Two-electron density-matrix bounds for quintet OsS at 2.5 Å, (14e, 10o)

The bond is stretched from 2.11 to 2.5 Å. H is the Coulomb Hamiltonian of 14 electrons in the 10 natural orbitals of a ⁵A₁ CASSCF/def2-SVP (core potential on Os) solution, with 9 inner orbitals (5 a₁, 2 b₁, 2 b₂) kept full. This finite model is defined by its integrals in double precision, and its lower bounds say nothing about the continuum.

Orbitals (C2v labels; main atomic weights):
1 (a₁): S 3sσ
2 (a₁): σ on Os; Os 6s 54%, Os 5d 33%
3 (b₁), 4 (b₂): π; S 3p 70%, Os 5d 30%
5 (a₁): σ; S 3p 51%, Os 5d 43%
6 (b₁), 7 (b₂): π*; Os 5d 69%, S 3p 30%
8 (a₁), 9 (a₂): Os 5dδ
10 (a₁): σ*; Os 6s 38%, S 3p 37%

The determinant Φ with occupations |2222211110⟩ and unpaired spins up lies at −487.1610 hartree. E is H's lowest quintet eigenvalue, in millihartree (mEh) from there, and −E will be called the correlation energy. How closely does each positivity condition bound E, and what does it forbid?

Energy bounds are rounded outwards (lower ones down, upper ones up). The gaps and percentages that follow come from the printed numbers, and are rounded down where marked ≥.

⟨H⟩ is linear in the one- and two-electron density matrices (the moments), so its minimum under conditions that every state obeys is a lower bound, here certified in interval arithmetic. The minimizing moments are called the optimum. With annihilators a, occupations n = a†a and their total N, ⟨B†B⟩ ≥ 0 for any linear combination B of monomials aa (D), a†a† (Q) or a†a (G). For aaa (T1) or a†aa (T2), the three-electron terms cancel in ⟨B†B + BB†⟩ ≥ 0. T2′ is ⟨B†B + CC†⟩ ≥ 0, where C is of type a†aa and B adds single annihilators to it. The moments are averaged over the quintet (Ψ's below, too), and obey the sum rules ⟨S²⟩ = 6 and ⟨X(N − 14)⟩ = 0 for X = 1 or a†a. So the 14 electrons form 25 singlet and 66 triplet pairs, and the 6 holes 3 and 12. The 755 distinct moments fill blocks of these sizes.
operators | A₁ | A₂ | B₁ | B₂
D, Q, spin 0 | 22 | 9 | 12 | 12
D, Q, spin 1 | 12 | 9 | 12 | 12
G, spin 0 | 34 | 18 | 24 | 24
G, spin 1 | 34 | 18 | 24 | 24
T1, spin 1/2 | 93 | 73 | 82 | 82
T1, spin 3/2 | 24 | 32 | 32 | 32
T2, spin 1/2 | 284 | 220 | 248 | 248
T2, spin 3/2 | 117 | 105 | 114 | 114

H couples Φ by V = 132 mEh to a function with occupations |2221112111⟩ that lies Δ = 464 above it, so those two alone reach about Δ/2 − √(V² + Δ²/4) = −35. Full CI (576 ⁵A₁ functions) gives a state Ψ with the leading weights |2222211110⟩ 0.838, |2221112111⟩ 0.030, |2212121111⟩ 0.030, |2211222110⟩ 0.030, |2222011112⟩ 0.016, |2222111111⟩ 0.014 and occupations 1.998, 1.976, 1.916, 1.916, 1.873, 1.078, 1.078, 1.010, 1.010, 0.144. Another quintet lies only about 9.2 mEh higher, so an optimum may resemble a mixture of states more than Ψ. Ψ proves E ≤ −90.06 and is numerically exact, so a lower bound's gap to that is its own slack. Among cheaper upper bounds, CISD (124 functions) gives −79.2, CISDT (368 functions) gives −87.6 and CISDTQ (549 functions) gives −90.06, with excitations counted by orbital occupations.

In the ladder, Pauli caps each spin orbital at one electron. An eigenvalue is the least value of a condition's mean square over B with coefficients of norm 1, and the last column has those below −10⁻⁵ of the next two conditions, at each optimum.
conditions | E ≥ | gap | gap over −E | seconds | eigenvalues
D | −13614 | 13523.94 | 15017% | 0.2 | Q −6.0, G −31
D+Pauli | −10798 | 10707.94 | 11890% | 0.3 | Q −1.0, G −11
DQ | −928 | 837.94 | 930% | 0.3 | G −1.9, T1 −0.50
DG | −225.2 | 135.14 | 150% | 0.4 | Q −0.23, T1 −0.15
DQG | −121.1 | 31.04 | 34% | 0.5 | T1 −0.028, T2 −0.066
DQG+T1 | −120.2 | 30.14 | 33% | 1.3 | T2 −0.065, T2′ −0.067
DQG+T2 | −105.71 | 15.65 | 17% | 11 | T1 −0.0076, T2′ −0.017
DQG+T1+T2 | −105.59 | 15.53 | 17% | 8.8 | T2′ −0.017
DQG+T1+T2′ | −100.69 | 10.63 | 12% | 9.3 | –

D alone lets orbital 1 [S 3sσ] hold 5.65 electrons, and Pauli closes 21% of the D gap.

The D+Pauli optimum violates Q, for example on orbital 9 [Os 5dδ]. For B = a†₉↑a†₉↓, B†B = (1−n₉↑)(1−n₉↓) = 1 − n₉↑ − n₉↓ + n₉↑n₉↓ has the rounded mean 0.000 in Ψ, but −0.958 in that optimum. In all, Q closes 92% of the D+Pauli gap. Imposing this inequality alone gives E ≥ −10779, or 0.2% of the gain from Q.

The DQ optimum violates G, for example on orbitals 3, 4 [π] and 8, 9 [Os 5dδ]. Take B₁ = a†₃↑a₈↑ and B₂ = a†₄↑a₉↑.
rounded mean of | Ψ | DQ
B₁†B₁ = (1−n₃↑)n₈↑ = n₈↑ − n₃↑n₈↑ | 0.016 | 0.086
B₂†B₂ = (1−n₄↑)n₉↑ = n₉↑ − n₄↑n₉↑ | 0.016 | 0.086
B₁†B₂ = a†₈↑a₃↑a†₄↑a₉↑ = −a†₄↑a†₈↑a₉↑a₃↑ | −0.002 | −0.243
In the last column the cross term's size exceeds the Cauchy–Schwarz limit √(0.086×0.086) = 0.086. For B = B₁ + B₂, ⟨B†B⟩ = 0.086 + 0.086 − 2×0.243 = −0.314, against 0.028 in Ψ. In all, G closes 96% of the DQ gap. Imposing this 2×2 block alone gains next to nothing. All of G on these 4 orbitals gives E ≥ −914, or 1.7% of the gain from G.

The DG optimum violates Q, for example on orbitals 3 [π] and 6 [π*]. Take B₁ = a†₆↑a†₆↓ and B₂ = a†₃↑a†₃↓.
rounded mean of | Ψ | DG
B₁†B₁ = (1−n₆↑)(1−n₆↓) = 1 − n₆↑ − n₆↓ + n₆↑n₆↓ | 0.002 | 0.087
B₂†B₂ = (1−n₃↑)(1−n₃↓) = 1 − n₃↑ − n₃↓ + n₃↑n₃↓ | 0.001 | 0.030
B₁†B₂ = a₆↓a₆↑a†₃↑a†₃↓ = a†₃↑a†₃↓a₆↓a₆↑ | 0.000 | −0.192
In the last column the cross term's size exceeds the Cauchy–Schwarz limit √(0.087×0.030) = 0.051. For B = B₁ + B₂, ⟨B†B⟩ = 0.087 + 0.030 − 2×0.192 = −0.267, against 0.003 in Ψ. In all, Q closes 77% of the DG gap. Imposing this 2×2 block alone gives E ≥ −223.1, or 2.0% of the gain from Q. All of Q on these 2 orbitals gives E ≥ −216.5, or 8.4% of that gain.

The DQG optimum violates T1, for example on orbitals 2 [σ on Os], 5 [σ] and 10 [σ*]. Take B₁ = a₁₀↓a₁₀↑a₅↑, B₂ = a₁₀↑a₅↓a₅↑ and B₃ = a₁₀↑a₅↑a₂↓ (braces are anticommutators).
rounded mean of | Ψ | DQG
{B₁†, B₁} = n₅↑n₁₀↑n₁₀↓ + (1−n₅↑)(1−n₁₀↑)(1−n₁₀↓) = 1 − n₅↑ − n₁₀↑ − n₁₀↓ + n₅↑n₁₀↑ + n₅↑n₁₀↓ + n₁₀↑n₁₀↓ | 0.008 | 0.031
{B₂†, B₂} = n₅↑n₅↓n₁₀↑ + (1−n₅↑)(1−n₅↓)(1−n₁₀↑) | 0.009 | 0.028
{B₃†, B₃} = n₂↓n₅↑n₁₀↑ + (1−n₂↓)(1−n₅↑)(1−n₁₀↑) | 0.012 | 0.008
{B₁†, B₂} = −[n₅↑n₁₀↑ − (1−n₅↑)(1−n₁₀↑)]a†₁₀↓a₅↓ = (1 − n₅↑ − n₁₀↑)a†₁₀↓a₅↓ | 0.000 | 0.015
{B₁†, B₃} = [n₅↑n₁₀↑ − (1−n₅↑)(1−n₁₀↑)]a†₁₀↓a₂↓ = −(1 − n₅↑ − n₁₀↑)a†₁₀↓a₂↓ | 0.000 | −0.017
{B₂†, B₃} = −[n₅↑n₁₀↑ − (1−n₅↑)(1−n₁₀↑)]a†₅↓a₂↓ = (1 − n₅↑ − n₁₀↑)a†₅↓a₂↓ | −0.001 | 0.006
For B = B₁ − B₂ + 2B₃, the last column gives ⟨B†B + BB†⟩ = 0.031 + 0.028 + 4×0.008 − 2×0.015 − 4×0.017 − 4×0.006 = −0.031, against 0.069 in Ψ. In all, T1 closes 2.9% of the DQG gap. Imposing this 3×3 block alone gains next to nothing. All of T1 on these 3 orbitals gains next to nothing.

The DQG optimum violates T2, for example on orbitals 3 [π], 5 [σ], 6 [π*], 8 [Os 5dδ] and 10 [σ*]. Take B₁ = a†₆↑a₁₀↑a₈↑, B₂ = a†₆↓a₁₀↑a₈↓, B₃ = a†₃↑a₈↑a₅↑ and B₄ = a†₃↓a₈↓a₅↑, with {B₁†, B₄} = {B₂†, B₃} = 0.
rounded mean of | Ψ | DQG
{B₁†, B₁} = (1−n₆↑)n₈↑n₁₀↑ + n₆↑(1−n₈↑)(1−n₁₀↑) = n₆↑ − n₆↑n₈↑ − n₆↑n₁₀↑ + n₈↑n₁₀↑ | 0.1800 | 0.1625
{B₂†, B₂} = (1−n₆↓)n₈↓n₁₀↑ + n₆↓(1−n₈↓)(1−n₁₀↑) | 0.1798 | 0.1282
{B₃†, B₃} = (1−n₃↑)n₅↑n₈↑ + n₃↑(1−n₅↑)(1−n₈↑) | 0.0360 | 0.0645
{B₄†, B₄} = (1−n₃↓)n₅↑n₈↓ + n₃↓(1−n₅↑)(1−n₈↓) | 0.0355 | 0.0328
{B₁†, B₂} = −[n₁₀↑ + (1−n₁₀↑)]a†₆↓a†₈↑a₈↓a₆↑ = −a†₆↓a†₈↑a₈↓a₆↑ | −0.1517 | −0.1230
{B₁†, B₃} = −[n₈↑ + (1−n₈↑)]a†₃↑a†₁₀↑a₆↑a₅↑ = −a†₃↑a†₁₀↑a₆↑a₅↑ | 0.0193 | 0.0382
{B₂†, B₄} = −[n₈↓ + (1−n₈↓)]a†₃↓a†₁₀↑a₆↓a₅↑ = −a†₃↓a†₁₀↑a₆↓a₅↑ | 0.0180 | 0.0213
{B₃†, B₄} = −[n₅↑ + (1−n₅↑)]a†₃↓a†₈↑a₈↓a₃↑ = −a†₃↓a†₈↑a₈↓a₃↑ | −0.0123 | −0.0166
For B = B₁ + B₂ − B₃ − B₄, the last column gives ⟨B†B + BB†⟩ = 0.1625 + 0.1282 + 0.0645 + 0.0328 − 2×0.1230 − 2×0.0382 − 2×0.0213 − 2×0.0166 = −0.0102, against 0.0287 in Ψ. In all, T2 closes 50% of the DQG gap. Imposing this 4×4 block alone gains next to nothing. All of T2 on these 5 orbitals gives E ≥ −120.5, or 3.9% of the gain from T2.

The DQG+T1 optimum violates T2, for example on orbitals 4 [π], 8 [Os 5dδ] and 10 [σ*]. Take B₁ = n₄↑a₈↑, B₂ = n₄↓a₈↑, B₃ = a†₁₀↓a₁₀↑a₈↓ and B₄ = a†₄↓a₈↓a₄↑, with {B₁†, B₃} = {B₂†, B₃} = 0.
rounded mean of | Ψ | DQG+T1
{B₁†, B₁} = n₄↑n₈↑ + n₄↑(1−n₈↑) = n₄↑ | 0.9580 | 0.9305
{B₂†, B₂} = n₄↓n₈↑ + n₄↓(1−n₈↑) | 0.9580 | 0.9305
{B₃†, B₃} = n₈↓n₁₀↑(1−n₁₀↓) + (1−n₈↓)(1−n₁₀↑)n₁₀↓ | 0.0420 | 0.0289
{B₄†, B₄} = n₄↑(1−n₄↓)n₈↓ + (1−n₄↑)n₄↓(1−n₈↓) | 0.0290 | 0.0179
{B₁†, B₂} = n₄↑n₄↓n₈↑ + n₄↑n₄↓(1−n₈↑) = n₄↑n₄↓ | 0.9167 | 0.8952
{B₁†, B₄} = −a†₄↓a₈↓a₄↑a†₄↑a†₈↑a₄↑ = a†₄↓a†₈↑a₈↓a₄↑ | 0.0123 | 0.0174
{B₂†, B₄} = −a†₄↓a†₈↑a₄↓a†₄↓a₈↓a₄↑ = −a†₄↓a†₈↑a₈↓a₄↑ | −0.0123 | −0.0174
{B₃†, B₄} = −[n₈↓ + (1−n₈↓)]a†₄↓a†₁₀↑a₁₀↓a₄↑ = −a†₄↓a†₁₀↑a₁₀↓a₄↑ | −0.0037 | −0.0184
For B = B₁ − B₂ − B₃ − 2B₄, the last column gives ⟨B†B + BB†⟩ = 0.9305 + 0.9305 + 0.0289 + 4×0.0179 − 2×0.8952 − 4×0.0174 − 4×0.0174 − 4×0.0184 = −0.0417, against 0.1274 in Ψ. In all, T2 closes 48% of the DQG+T1 gap. Imposing this 4×4 block alone gains next to nothing. All of T2 on these 3 orbitals gains next to nothing.

T2′ closes 32% of the DQG+T1+T2 gap. Its eigenvalue −0.017 at that optimum belongs to B = 0.69 a₅↑ + 0.37 a₁₀↑ − 0.16 a₂↑ + 0.12 n₅↓a₂↑ − 0.12 n₁₀↓a₅↑ + …

The optima's moments, here and above, are uncertified. In this selection, n with no arrow counts both spins, and S is an orbital's spin.
rounded mean of | Ψ | DQG+T1+T2′ | DQG+T1 | DQG | DQ
n₁ | 1.998 | 1.998 | 1.999 | 1.999 | 1.991
n₂ | 1.976 | 1.740 | 1.612 | 1.630 | 1.764
n₃, n₄ | 1.916 | 1.876 | 1.861 | 1.869 | 1.342
n₅ | 1.873 | 1.822 | 1.819 | 1.811 | 1.337
n₆, n₇ | 1.078 | 1.070 | 1.078 | 1.078 | 1.580
n₈, n₉ | 1.010 | 1.166 | 1.202 | 1.201 | 1.000
n₁₀ | 0.144 | 0.214 | 0.289 | 0.265 | 1.063
a†₁₀↑a†₁₀↓a₅↓a₅↑ | −0.127 | −0.138 | −0.173 | −0.172 | −0.113
a†₁₀↑a†₁₀↓a₂↓a₂↑ | −0.050 | −0.077 | −0.119 | −0.125 | 0.023
a†₁₀↑a†₁₀↓a₃↓a₃↑ | −0.022 | −0.025 | −0.035 | −0.037 | 0.005
S₈·S₉ | 0.245 | 0.144 | 0.119 | 0.120 | 0.000
S₆·S₈ | 0.228 | 0.188 | 0.184 | 0.185 | 0.029

So −100.69 ≤ E ≤ −90.06. CISD provably holds at least 79.2/121.1 ≥ 65.4% of the correlation energy by DQG, and 79.2/100.69 ≥ 78.6% by DQG+T1+T2′.